Extinction rate of two strains with mutation

Each site of an infinite chain is empty (0) or holds a particle (of strain A or B). Strings of adjacent sites change as follows:
A → 0 at rate 1
B → 0 at rate 0.5
A → B at rate 2
B → A at rate 2
A0 → AA and 0A → AA at rate 0.5 each
B0 → BB and 0B → BB at rate 0.25 each
AB → 00 and BA → 00 at rate 0.75 each
Bound the gap α above the empty state: the supremum of the rates at which the mean particle number decays exponentially from every finite start.

Bounds are rounded outwards (lower ones down, upper ones up). The percentage width comes from the printed bounds.

Let [w] count the occurrences of a pattern w, with * for any site, and let a prime denote the expected rate of change. Empty sites can be eliminated, as in [A0] = [A] − [AA] − [AB]. Then
[A]′ = −2[A] + 2[B] − [AA] − 1.25[AB] − 1.25[BA]
[B]′ = 2[A] − 2[B] − [AB] − [BA] − 0.5[BB]
[AA]′ = [A] − 7[AA] + 1.5[AB] + 1.5[BA] + [A*A] − [AAA] − 0.75[AAB] − [ABA] − 0.75[BAA]
[AB]′ = 2[AA] − 6.25[AB] + 2[BB] + 0.75[A*B] − 0.75[AAB] − 0.75[ABA] − 0.75[ABB] − 0.75[BAB]
[BA]′ = 2[AA] − 6.25[BA] + 2[BB] − 0.75[ABA] + 0.75[B*A] − 0.75[BAA] − 0.75[BAB] − 0.75[BBA]
[BB]′ = 0.5[B] + 1.75[AB] + 1.75[BA] − 5.5[BB] − 0.75[ABB] + 0.5[B*B] − 0.5[BAB] − 0.75[BBA] − 0.5[BBB]

Lower bounds. These equations need not close. It is enough to find a combination F, at least a multiple of the particle number, with F′ ≤ −γF in every finite configuration; then α ≥ γ.
- F = [A] + [B] has F′ = −[AA] − 2.25[AB] − 2.25[BA] − 0.5[BB]. On the configurations A, B, AA, AB, BA, BB, −F′/F is 0, 0, 0.50, 1.13, 1.13, 0.25. In general −F′ = [AA] + 2.25[AB] + 2.25[BA] + 0.5[BB] ≥ 0, which does not show decay.
- F = 47[A] + 50[B] − 22[AA] − 25[AB] − 25[BA] − 24[BB] = 21[A] + 26[B] + 25[0A] + 24[0B] + [A0] + 4[AA] has F′ = −16[A] − 18[B] + 7[AA] − 27.5[AB] − 27.5[BA] + 7[BB] − 22[A*A] − 18.75[A*B] + 22[AAA] + 35.25[AAB] + 59.5[ABA] + 36.75[ABB] − 18.75[B*A] − 12[B*B] + 35.25[BAA] + 49.5[BAB] + 36.75[BBA] + 12[BBB]. On the configurations A, B, AA, AB, BA, BB, −F′/F is 0.34, 0.36, 0.35, 0.85, 0.85, 0.38. In general −F′ − 0.29F = 0.37[B] + 1.25[0A] + 3.13[0B] + 1.12[A0] + 1.75[AA] + 3.09[BB] + 21[0AB] + 19.5[0BA] + 22[A0A] + 18.75[A0B] + 4.5[AAB] + 18[AB0] + 18.75[B0A] + 12[B0B] + 16.5[BA0] + 1.5[BBA] ≥ 0, so α ≥ 0.29.

Upper bounds. Ending the process once its particles span more than 2 sites only speeds the decay. The shapes A, B, AA, AB, BA, BB then have the generator G = [[−4,2,1,0,0,0], [2,−3,0,0,0,0.5], [2,0,−7,2,2,0], [0.5,1,2,−7,0,2], [0.5,1,2,0,−7,2], [0,1,0,2,2,−5.5]]. The vector f = (63, 72, 56, 55, 55, 62) has −Gf = (52, 59, 46, 45.5, 45.5, 49) ≤ 0.828f, so α ≤ 0.828. Widths 1, 2, 3, 5, 7 with f optimized give 1.44, 0.820, 0.607, 0.495, 0.4721 (the last in 2 s).

An F with F′ ≥ −γF likewise gives α ≤ γ. Linear programs over the patterns up to each length, verified in integers, give:
length | α ≥ | α ≤ | seconds
1 | none | 2.09 | 0.1
2 | 0.352 | 0.881 | 0.2
3 | 0.451 | 0.580 | 0.3
4 | 0.4633 | 0.505 | 0.8
5 | 0.4655 | 0.482 | 9

So 0.4655 ≤ α ≤ 0.4721, a width of 1.4% of the upper bound. Of the lengths tried, 2 is the first to prove exponential extinction.